He⁺ in a spherical cavity with a Robin wall: Temple and Lehmann bounds

In atomic units, H = −½∇² − 2/r acts in the 3D continuum region r < 2, with ∂ψ/∂r = 0.25ψ at r = 2. Enclose E, the lowest level with ℓ = 0. Levels are counted within that sector.

Bounds, including intermediate ones, are rounded outwards (lower ones down, upper ones up). Gaps and percentages come from the printed numbers.

If E < ρ ≤ E₂, the second level, then (H − E)(H − ρ) ≥ 0. That gives Temple's E ≥ ⟨H⟩ − variance/(ρ − ⟨H⟩) whenever ⟨H⟩ < ρ. A polynomial with one node whose local energy Hψ/ψ is proved to exceed −0.72 shows that E₂ does too. Rounding down, take ρ = −0.8.

Put r = 2x and write the radial function as f(x). On 0 < x < 1,
  Hf = [−x f″ − 2f′ − 8f]/(8x).
The measure is x² dx, and f needs f′(1) = ½f(1). The first four basis functions are
  f₁ = 1 + x,  Hf₁ = −(5/4)/x − 1
  f₂ = 3x − x²,  Hf₂ = −(3/4)/x − 9/4 + x
  f₃ = 5x² − 3x³,  Hf₃ = −15/4 − ½x + 3x²
  f₄ = 7x³ − 5x⁴,  Hf₄ = −(21/2)x + (11/2)x² + 5x³
i, j | ⟨fᵢ, fⱼ⟩ | ⟨fᵢ, Hfⱼ⟩ | ⟨Hfᵢ, Hfⱼ⟩
1, 1 | 31/30 | −13/8 | 151/48
1, 2 | 59/60 | −119/80 | 269/96
2, 2 | 33/35 | −41/30 | 201/80
1, 3 | 19/21 | −21/16 | 1147/480
2, 3 | 7/8 | −2029/1680 | 87/40
3, 3 | 23/28 | −89/84 | 549/280
1, 4 | 139/168 | −65/56 | 1007/480
2, 4 | 29/36 | −299/280 | 811/420
3, 4 | 55/72 | −311/336 | 869/480
4, 4 | 71/99 | −19/24 | 4471/2520

Alone, f₁ has ⟨H⟩ = −195/124 ≈ −1.5726 and variance 0.5713. Subtracting 0.5713/0.7726 ≈ 0.7395 gives E ≥ −2.313.
The 2×2 secular equation 2960ε² + 7640ε + 3297 = 0 has roots −2.0332 and −0.54781 (rounded up), so E ≤ −2.0332. Lehmann's vector, which maximizes the Temple bound, is near
  f = f₁ + f₂ = 1 + 4x − x²,
  Hf = −2/x − 13/4 + x,
with ⟨H⟩ = −1253/828 ≈ −1.5133 and variance 0.5664. Subtracting 0.5664/0.7133 ≈ 0.7941 gives E ≥ −2.308.
The 3×3 secular equation 2300ε³ − 2485ε² − 22239ε − 13650 = 0 has roots −2.1410, −0.70581 and 3.9273 (rounded up), so E ≤ −2.1410. Lehmann's vector is near
  f = f₁ − 3f₂ + f₃ = 1 − 8x + 8x² − 3x³,
  Hf = 1/x + 2 − (7/2)x + 3x²,
with ⟨H⟩ = −151/105 ≈ −1.438 and variance 0.5676. Subtracting 0.5676/0.638 ≈ 0.890 gives E ≥ −2.328.
The 4×4 secular equation 21520ε⁴ − 278208ε³ + 56376ε² + 2359680ε + 1554993 = 0 has roots −2.1625, −0.71717, 3.9189 and 11.889 (rounded up), so E ≤ −2.1625. Lehmann's vector is near
  f = 13f₁ − 20f₂ + 12f₃ − 4f₄ = 13 − 47x + 80x² − 64x³ + 20x⁴,
  Hf = −(5/4)/x − 13 + 16x + 14x² − 20x³,
with ⟨H⟩ = −37895/18452 ≈ −2.0537 and variance 0.19483. Subtracting 0.19483/1.2537 ≈ 0.1554 gives E ≥ −2.210.

More polynomials close the gap, which is given relative to Δ = E₂ − E ≈ 1.45:
functions | Ritz upper | Temple with Ritz's vector | Lehmann lower | gap/Δ | seconds
1 | −1.57 | −2.32 | −2.32 | 0.52 | 0.001
2 | −2.03 | −3.07 | −2.31 | 0.19 | 0.002
3 | −2.14 | −2.61 | −2.31 | 0.12 | 0.003
4 | −2.162 | −2.223 | −2.204 | 0.029 | 0.004
6 | −2.16398 | −2.16419 | −2.16410 | 8.3e-5 | 0.006
8 | −2.163984601 | −2.163984751 | −2.163984669 | 4.7e-8 | 0.01

At ρ = −0.8, raising the lower bound from −2.204 to −2.163984669 closes 95.3% of the 4-function gap.

The sector's lowest level of H + g/r is concave in g, with slope ⟨1/r⟩. Local-energy bounds put it above −2.004 at g = 0.1, above −2.339 at g = −0.1 and below −2.163 at g = 0. The two chords give 1.59 ≤ ⟨1/r⟩ ≤ 1.76.